Certifying the spin gap of the anion of 2-pyrone in the Pariser–Parr–Pople model

The neutral parent is C₅H₄O₂, with the SMILES O=C1C=CC=CO1. Its seven heavy atoms, numbered in that order, have one π orbital each, and the seven bonds are 1–2–…–7 and 2–7. The Hamiltonian is H = −t Σ hᵢⱼ + Σ εᵢnᵢ + U Σ nᵢ↑nᵢ↓ + Σ Vᵢⱼ(nᵢ − zᵢ)(nⱼ − zⱼ), where hᵢⱼ = Σσ (c†ᵢσ cⱼσ + h.c.) hops along a bond. Here t = 2.4 eV and U = 8 eV. The site energy εᵢ is −4 eV on oxygen 1, −10 eV on oxygen 7, and 0 elsewhere. The core charge zᵢ is 2 on atom 7, and 1 elsewhere. The geometry is idealized as flat, with bonds of 1.4 Å, regular rings and radial bonds from the rings. The last sum has each pair of atoms once. At r Å apart, Vᵢⱼ is the screened form U/(2√(1 + 0.6117r²)) rounded to 0.01 eV, which at the shortest distances gives 2.70 eV at 1.40 Å, 1.87 eV at 2.42 Å and 1.66 eV at 2.80 Å.

For nine π electrons in this finite lattice model, E(S) is the lowest energy with total spin S. Which spin lies lowest, and by how much?

Bounds are rounded outwards (lower ones down, upper ones up). Gaps and percentages come from the rounded numbers.

The Hückel levels are −11.135, −5.208, −3.794, −1.922, 1.007, 2.648 and 4.405 eV, so nine free electrons leave an open shell, with one in the orbital at 1.007 eV. Atom by atom, the frontier orbital is (0.22, −0.45, −0.25, 0.56, 0.01, −0.57, 0.22) at 1.007 eV.

S | multiplets | free electrons | E(S) ≤ (numerical eigenvector)
1/2 | 490 | −43.11 | −22.852
3/2 | 224 | −38.54 | −19.833
5/2 | 21 | −30.34 | −14.648

The trial states suggest Δ = E(3/2) − E(1/2) ≈ 3.019 eV, but a positive lower bound on Δ needs a lower bound on E(3/2) above −22.852 eV. We minimize ⟨H⟩ over moments for which ⟨A†B⟩ is a positive semidefinite matrix, and verify the dual solution in interval arithmetic. The sector enters as ⟨A†Z⟩ = 0 for Z = Σnᵢ − 9 and the total Sᶻ − S and S⁺, which annihilate a multiplet's top state. Operators that lead to an impossible sector are set to annihilate the state. Rung 0 draws A and B from 1, cᵢσ, nᵢ, nᵢ↑nᵢ↓, cᵢ↑cᵢ↓ and the spins Sᵢ, and each later rung adds a family, all together with adjoints, spin-rotated images and i ↔ j.

rung | added | moments | seconds | E(1/2) ≥ | E(3/2) ≥ | Δ ≥ | Δ ≤
0 | – | 294 and 294 | 0.3 | −27.557 | −23.106 | −0.254 | 7.724
1 | nᵢ↓cᵢ↑ on the 7 atoms | 420 and 420 | 0.6 | −24.098 | −20.896 | 1.956 | 4.265
2 | c†c and cc on all 21 pairs (the D, Q and G conditions) | 2100 and 2100 | 42 | −22.924 | −19.836 | 3.016 | 3.091
3 | Sᶻᵢcⱼ↑ + S⁻ᵢcⱼ↓ on the 7 bonds | 2392 and 2392 | 53 | −22.920 | −19.836 | 3.016 | 3.087
4 | nᵢcⱼ↑ on the 7 bonds | 2940 and 2940 | 68 | −22.913 | −19.836 | 3.016 | 3.080
5 | c†ⱼ↓cᵢ↑cᵢ↓ on the 7 bonds | 3680 and 3680 | 88 | −22.901 | −19.836 | 3.016 | 3.068

Rung 1 is the first to prove Δ > 0, and the last bracket is 1.7% as wide as the expected gap. For the other spins, a certified diagonalization gives E(5/2) ≥ −14.649 eV. So the ground state is a doublet, and these bounds put every other spin at least 3.016 eV higher. Here the sectors are small enough for verified Cholesky factorizations of H − E. With the numerical eigenvectors they give −22.8523 ≤ E(1/2) ≤ −22.8522 eV and −19.8340 ≤ E(3/2) ≤ −19.8339 eV, so 3.0182 ≤ Δ ≤ 3.0184 eV. The differences of each rung's two lower bounds, 3.202, 3.088, 3.084, 3.077 and 3.065 eV from rung 1 on, are only estimates. At rung 2, a rotation-invariant mixture with only ⟨S²⟩ ≥ 15/4 has 854 moments and gives E(3/2) ≥ −20.197 eV, a loss of 0.361 eV. Keeping Sᶻ = 3/2 but dropping the condition on S⁺ gives −19.836 eV, with no loss at these digits.

Some uncertified moments at rung 5, beside the trial states', are:

moment | S = 1/2, optimum | S = 1/2, trial | S = 3/2, optimum | S = 3/2, trial
⟨Sᶻ₁⟩ | 0.025 | 0.024 | 0.142 | 0.142
⟨Sᶻ₂⟩ | 0.078 | 0.076 | 0.274 | 0.274
⟨Sᶻ₃⟩ | 0.019 | 0.017 | 0.233 | 0.233
⟨Sᶻ₄⟩ | 0.184 | 0.190 | 0.142 | 0.142
⟨Sᶻ₅⟩ | −0.068 | −0.070 | 0.265 | 0.265
⟨Sᶻ₆⟩ | 0.215 | 0.216 | 0.396 | 0.396
⟨Sᶻ₇⟩ | 0.046 | 0.046 | 0.049 | 0.049
⟨h₁₂⟩ | 0.958 | 0.958 | 0.875 | 0.875
⟨h₂₃⟩ | 1.331 | 1.346 | 0.696 | 0.695
⟨h₂₇⟩ | 0.548 | 0.546 | 0.453 | 0.452
⟨h₃₄⟩ | 0.997 | 0.991 | 1.075 | 1.075
⟨h₄₅⟩ | 1.134 | 1.134 | 1.032 | 1.032
⟨h₅₆⟩ | 1.309 | 1.321 | 0.468 | 0.468
⟨h₆₇⟩ | 0.508 | 0.506 | 0.590 | 0.590
electrons per orbital at −3.794 | 1.941 | 1.944 | 1.908 | 1.908
electrons per orbital at −1.922 | 1.918 | 1.924 | 1.051 | 1.051
electrons per orbital at 1.007 | 0.994 | 0.998 | 1.011 | 1.011
electrons per orbital at 2.648 | 0.115 | 0.104 | 0.962 | 0.962
electrons per orbital at 4.405 | 0.068 | 0.066 | 0.104 | 0.104